Energy bounds for the spin-1 Heisenberg chain with bonds from the substitution A → AAB, B → AAA

An infinite chain has spins Sₙ of length 1 (ħ = 1). A bond of type A adds Sₙ·Sₙ₊₁ to H, and one of type B adds −Sₙ·Sₙ₊₁. Each site adds 0.5 (Sᶻₙ)². The letters are those of the infinite word that A → AAB, B → AAA generates. Bound the ground-state energy per site, e.

Bounds are rounded outwards (lower ones down, upper ones up). Gaps come from the printed bounds.

The word begins AABAABAAAAABAABAAAAABAAB. The letter counts transform by [[2, 3], [1, 0]], with leading eigenvalue 3, so A and B have frequencies 3/4 and 1/4. Counting longer words in the substituted ones gives theirs likewise. Share each term equally among the windows of three spins that hold it. H is the sum of the windows' operators, so e is at least the mean of their lowest levels.

bonds | frequency | operator | lowest level
AA | 1/2 | 0.5 S₁·S₂ + 0.5 S₂·S₃ + (1/6) (Sᶻ₁)² + (1/6) (Sᶻ₂)² + (1/6) (Sᶻ₃)² | −1.2678
AB | 1/4 | 0.5 S₁·S₂ − 0.5 S₂·S₃ + (1/6) (Sᶻ₁)² + (1/6) (Sᶻ₂)² + (1/6) (Sᶻ₃)² | −1.0995
BA | 1/4 | −0.5 S₁·S₂ + 0.5 S₂·S₃ + (1/6) (Sᶻ₁)² + (1/6) (Sᶻ₂)² + (1/6) (Sᶻ₃)² | −1.0995

So e ≥ −1.1837.

On four spins equal shares give −1.1411. Shares may depend on the word, if they still add up along the chain. These optimized and rounded ones do better:

bonds | frequency | operator | lowest level
AAA | 1/4 | 0.3 S₁·S₂ + 0.4 S₂·S₃ + 0.3 S₃·S₄ + 0.05 (Sᶻ₁)² + 0.2 (Sᶻ₂)² + 0.2 (Sᶻ₃)² + 0.05 (Sᶻ₄)² | −1.2135
AAB | 1/4 | 0.3 S₁·S₂ + 0.7 S₂·S₃ − 0.5 S₃·S₄ + 0.05 (Sᶻ₁)² + 0.25 (Sᶻ₂)² + 0.6 (Sᶻ₃)² − 0.15 (Sᶻ₄)² | −1.5615
ABA | 1/4 | 0 | 0
BAA | 1/4 | −0.5 S₁·S₂ + 0.7 S₂·S₃ + 0.3 S₃·S₄ − 0.15 (Sᶻ₁)² + 0.6 (Sᶻ₂)² + 0.25 (Sᶻ₃)² + 0.05 (Sᶻ₄)² | −1.5615

So e ≥ −1.0842.

From above, cut the chain into blocks in symmetrized ground states, so that cut bonds average to zero. For example, open blocks have ground energies −1.414 for A, −0.732 for B, −3.485 for AAA, −2.998 for AAB and −3.297 for ABA. Optimized cuts give e ≤ −0.630 for blocks of up to 2 spins, −0.810 for 4, −0.895 for 6, −0.910 for 8 and −0.942 for 10. With up to six, the main blocks are AABAA (55% of the spins), AAAAA (39%) and AA (6%). After 6 substitutions A and B become blocks of 729 and 729 spins that tile the chain with the frequencies of A and B. On them, matrix-product states of bond dimension 16 have energies of at most −739.45 and −739.45, so the mean energy over the mean length gives e ≤ −1.014.

In the optimized lower bounds below, each window may pass to the next any operator on their common spins, which can beat the shares printed above. A gap is the distance to −1.014, as a fraction of that bound's depth below the infinite-temperature energy of 1/3.

spins | words | equal shares | gap | optimized | gap | time
3 | 3 | −1.1837 | 13% | −1.137 | 9.1% | 0.3 s
4 | 4 | −1.1411 | 9.4% | −1.077 | 4.7% | 0.8 s
5 | 6 | −1.105 | 6.8% | −1.050 | 2.7% | 6 s

Hence −1.050 ≤ e ≤ −1.014. The lower bound comes from the optimized windows of five spins in this table, by a separate certificate that is not printed.